Casimir bounds for Cr₉V₆ as a triangle between two hexagons

Sites 1, 3, 5, 7, 9, 11, 13, 14, 15 are Cr³⁺ (s = 3/2); sites 2, 4, 6, 8, 10, 12 are V⁴⁺ (s = 1/2). H = Σ J Sᵢ·Sⱼ over 24 bonds (model values, cm⁻¹):
J = 30 on 1–6, 2–3, 4–5, 7–12, 8–9, 10–11
J = 20 on 1–2, 2–13, 3–4, 4–14, 5–6, 6–15, 7–8, 8–13, 9–10, 10–14, 11–12, 12–15
J = 16 on 1–3, 1–5, 3–5, 7–9, 7–11, 9–11
Bound E₀, the lowest of its 1.7×10⁷ energies, by splitting H into solvable pieces.

Bounds are rounded outwards (lower ones down, upper ones up). Gaps, the slack and its shares come from the printed numbers.

If H is a sum of pieces, E₀ is at least the sum of their lowest eigenvalues. S(A) sums the spins on the sites A, so S(A)² = Σ s(s+1) + 2Σ Sᵢ·Sⱼ. Two such spins of sizes a and b, coupled to c (written a ⊗ b → c), have S(A)·S(B) = [c(c+1) − a(a+1) − b(b+1)]/2. Images are under the 6 symmetries generated by (1 3 5)(2 4 6)(7 9 11)(8 10 12)(13 14 15) and (1 7)(2 8)(3 9)(4 10)(5 11)(6 12).

Minimizing each bond, E₀ ≥ −12×20×(1/2)×(3/2 + 1) − 6×16×(3/2)×(3/2 + 1) − 6×30×(1/2)×(3/2 + 1) = −885. That would need S₁·S(2,3,5,6) = −2×1.25 − 2×3.75 = −10, below its minimum −7.5.

A star is a site with some of its neighbours. A linear program shares the couplings among stars:
  8 S₁·S(3,5,6) ≥ −8×(3/2)×(7/2 + 1) = −54 [6 images]
  20 S₂·S(1,3,13) ≥ −20×(1/2)×(9/2 + 1) = −55 [6 images]
  2 S₁·S₆ ≥ −2×(1/2)×(3/2 + 1) = −2.5; likewise S₂·S₃, S₄·S₅, S₇·S₁₂, S₈·S₉ and S₁₀·S₁₁
Pairs in several pieces get their full J: 2×8 = 16 on 1–3; 20 + 8 + 2 = 30 on 1–6 (and pairs equivalent by symmetry). So E₀ ≥ −6×54 − 6×55 − 6×2.5 = −669. No weights do better: ⟨Sᵢ·Sⱼ⟩ = −0.75 on 1–2, 2–13, 3–4, 4–14, 5–6, 6–15, 7–8, 8–13, 9–10, 10–14, 11–12, 12–15; −2.75 on 1–3, 1–5, 3–5, 7–9, 7–11, 9–11; −1.25 on 1–6, 2–3, 4–5, 7–12, 8–9, 10–11 obeys all such inequalities at this energy. But it makes S(1,3,5)² = 11.25 + 2×(−3×2.75) = −5.25, below its minimum 0.75.

Adding triangles:
  20 S₂·S(1,3,13) ≥ −20×(1/2)×(9/2 + 1) = −55 [6 images]
  8 S(1,3,5)² ≥ 8×(1/2)×(3/2) = 6; likewise S(7,9,11)²
  10 S₁·S₆ ≥ −10×(1/2)×(3/2 + 1) = −12.5; likewise S₂·S₃, S₄·S₅, S₇·S₁₂, S₈·S₉ and S₁₀·S₁₁
Pairs in several pieces get their full J: 20 + 10 = 30 on 1–6 (and pairs equivalent by symmetry). Subtract the squares' s(s+1) terms, 48×3.75 = 180. So E₀ ≥ −6×55 + 2×6 − 6×12.5 − 180 = −573. Bicliques such as S(1,3)·S(2,5) gain nothing.

S(A)², S(B)² and S(A)·S(B) commute, so mixed pieces are solvable too, bonded or not:
  (24/7) S(1,3,5)·S(2,4,6) + 5 S(1,3,5)² + (4/7) S(2,4,6)² is least at 1/2 ⊗ 3/2 → 1: (24/7)×(−5/4) + 5×(3/4) + (4/7)×(15/4) = 45/28 [2 images]
  (128/49) S₂·S(1,3,6,13) + (8/49) S(1,3,6,13)² is least at 1/2 ⊗ 4 → 7/2: (128/49)×(−5/2) + (8/49)×20 = −160/49 [6 images]
  −(43/21) S(2,15)·S(1,5,6) + (86/63) S(1,5,6)² is least at 2 ⊗ 3/2 → 7/2: −(43/21)×3 + (86/63)×(15/4) = −43/42 [6 images]
  −(16/49) S₁₃·S(1,2,3,6) + (6/49) S(1,2,3,6)² is least at 3/2 ⊗ 2 → 7/2: −(16/49)×3 + (6/49)×6 = −12/49 [6 images]
  (43/3) S₂·S(1,3,13) + (43/42) S(1,3,13)² is least at 1/2 ⊗ 7/2 → 3: (43/3)×(−9/4) + (43/42)×(63/4) = −129/8 [6 images]
  −(41/21) S₂·S(1,5,6) + (41/126) S(1,5,6)² is least at 1/2 ⊗ 3/2 → 2: −(41/21)×(3/4) + (41/126)×(15/4) = −41/168 [6 images]
  (38/7) S₂·S(3,13) ≥ −(38/7)×(1/2)×(3 + 1) = −76/7; likewise S₄·S(5,14), S₆·S(1,15), S₈·S(9,13), S₁₀·S(11,14) and S₁₂·S(7,15)
Pairs in several pieces get their full J: 43/3 + 24/7 + 172/63 + 128/49 + 41/63 + 12/49 − 41/21 − 43/21 = 20 on 1–2; 10 + 172/63 + 43/21 + 41/63 + 16/49 + 12/49 = 16 on 1–3; 24/7 + 16/49 + 12/49 − 41/21 − 43/21 = 0 on 1–4; 43/3 + 38/7 + 24/7 + 172/63 + 128/49 + 41/63 + 16/49 + 2×12/49 = 30 on 1–6; 43/21 + 16/49 − 16/49 − 43/21 = 0 on 1–13, 1–15; 128/49 + 8/7 + 12/49 − 41/21 − 43/21 = 0 on 2–4; 43/3 + 38/7 + 128/49 − 16/49 − 43/21 = 20 on 2–13; 16/49 − 16/49 = 0 on 2–14 (and pairs equivalent by symmetry). Subtract the squares' s(s+1) terms, (3583/49)×(15/4) + (785/49)×(3/4) = 14025/49. So E₀ ≥ 2×45/28 − 6×160/49 − 6×43/42 − 6×12/49 − 6×129/8 − 6×41/168 − 6×76/7 − 14025/49 = −3315/7.

Any state's mean energy bounds E₀ from above. A collinear state with 3, 4, 6, 9, 10, 12, 13 down frustrates 1–2, 1–5, 3–4, 7–8, 7–11, 9–10 and gives −4×36 − 6×22.5 − 8×15 + 4×15 + 2×36 = −267. In a coupled state Sᵢ acts as gᵢS(A) (projection theorem), with g = 1 at first. Joining A to B adds the energy K times the product S(A)·S(B), where K = Σ J gᵢgⱼ over the bonds between them:
  Align S(3,6) to 2: g = 1/4 for s = 1/2 and 3/4 for s = 3/2.
  Align S(5,14) to 3: g = 1/2.
  Align S(9,12) to 2: g = 1/4 for s = 1/2 and 3/4 for s = 3/2.
  S₇ with S(9,12), 3/2 ⊗ 2 → 3/2: product (3.75 − 3.75 − 6)/2 = −3, K = 16×(3/4) + 30×(1/4) = 19.5, energy −58.5; g scales by (3.75 − 3)/3.75 = 1/5 and 4/5.
  S(7,9,12) with S₁₃, 3/2 ⊗ 3/2 → 3: product (12 − 3.75 − 3.75)/2 = 2.25, K = 0, energy 0; g scales by 1/2 and 1/2.
  S(7,9,12,13) with S₈, 3 ⊗ 1/2 → 5/2: product (8.75 − 12 − 0.75)/2 = −2, K = 20×(1/10) + 30×(3/10) + 20×(1/2) = 21, energy −42; g scales by (12 − 2)/8.75 = 8/7 and −1/7.
  S₄ with S(5,14), 1/2 ⊗ 3 → 5/2: product (8.75 − 0.75 − 12)/2 = −2, K = 30×(1/2) + 20×(1/2) = 25, energy −50; g scales by (0.75 − 2)/8.75 = −1/7 and 8/7.
  S(7,8,9,12,13) with S₁₀, 5/2 ⊗ 1/2 → 3: product (12 − 8.75 − 0.75)/2 = 1.25, K = 20×(12/35) = 48/7, energy 60/7; g scales by (8.75 + 1.25)/12 = 5/6 and 1/6.
  S₁ with S(3,6), 3/2 ⊗ 2 → 3/2: product (3.75 − 3.75 − 6)/2 = −3, K = 16×(3/4) + 30×(1/4) = 19.5, energy −58.5; g scales by (3.75 − 3)/3.75 = 1/5 and 4/5.
  S(4,5,14) with S₁₅, 5/2 ⊗ 3/2 → 4: product (20 − 8.75 − 3.75)/2 = 3.75, K = 0, energy 0; g scales by (8.75 + 3.75)/20 = 5/8 and 3/8.
  S(7,8,9,10,12,13) with S₁₁, 3 ⊗ 3/2 → 3/2: product (3.75 − 12 − 3.75)/2 = −6, K = 16×(2/21) + 16×(2/7) + 30×(1/6) + 20×(2/21) = 13, energy −78; g scales by (12 − 6)/3.75 = 8/5 and −3/5.
  S(1,3,6) with S(7…13), 3/2 ⊗ 3/2 → 3: product (12 − 3.75 − 3.75)/2 = 2.25, K = 0, energy 0; g scales by 1/2 and 1/2.
  S(1,3,6…13) with S₂, 3 ⊗ 1/2 → 5/2: product (8.75 − 12 − 0.75)/2 = −2, K = 20×(1/10) + 30×(3/10) + 20×(8/21) = 391/21, energy −782/21; g scales by (12 − 2)/8.75 = 8/7 and −1/7.
  S(1,2,3,6…13) with S(4,5,14,15), 5/2 ⊗ 4 → 3/2: product (3.75 − 8.75 − 20)/2 = −12.5, K = 796/147, energy −9950/147.
So E₀ ≤ −2×58.5 − 42 − 50 + 60/7 − 78 − 782/21 − 9950/147 < −383.35, with S = 3/2.

method | certified E₀ | relative gap to −426.70
24 bonds | ≥ −885.00 | 107%
+ 93 stars | ≥ −669.00 | 57%
+ 8 triangles | ≥ −573.00 | 34%
+ 6 bicliques | ≥ −573.00 | 34%
38 pieces as above | ≥ −473.58 | 11%
best mixed pieces found on pairs, ≤ 6 connected sites, stars or bicliques (0.1 s) | ≥ −472.34 | 11%
SDP, ⟨O†O⟩ ≥ 0 for O linear in the spins (19 moments, <0.1 s) | ≥ −647.47 | 52%
SDP, O quadratic (859 moments, 2 s) | ≥ −438.02 | 2.7%
collinear | ≤ −267.00 | 37%
coupled | ≤ −383.35 | 10%
matrix-product state (80 multiplets kept, S = 1/2, 2 s) | ≤ −426.70 | 0

Uncertified ⟨Sᵢ·Sⱼ⟩, averaged over images, in the matrix-product state (coupled state in brackets): −0.12 (−0.11) on 1–2, −1.59 (−1.47) on 1–3, −0.83 (−0.78) on 1–6, −0.92 (−0.73) on 2–13. The last split's slack, −426.7 + 473.58 = 46.88, divides among its pieces by how far their means in that state (from unrounded correlations) exceed their minima:
piece | mean | minimum | share with images
−(43/21) S(2,15)·S(1,5,6) + (86/63) S(1,5,6)² | 1.93 | −43/42 | 38%
(24/7) S(1,3,5)·S(2,4,6) + 5 S(1,3,5)² + (4/7) S(2,4,6)² | 6.1 | 45/28 | 19%
(38/7) S₂·S(3,13) | −9.5 | −76/7 | 17%
(43/3) S₂·S(1,3,13) + (43/42) S(1,3,13)² | −15.08 | −16.125 | 13%
−(41/21) S₂·S(1,5,6) + (41/126) S(1,5,6)² | 0.22 | −41/168 | 6%
−(16/49) S₁₃·S(1,2,3,6) + (6/49) S(1,2,3,6)² | 0.07 | −12/49 | 4%
(128/49) S₂·S(1,3,6,13) + (8/49) S(1,3,6,13)² | −3.07 | −160/49 | 2%
Rounding makes the shares total 99%.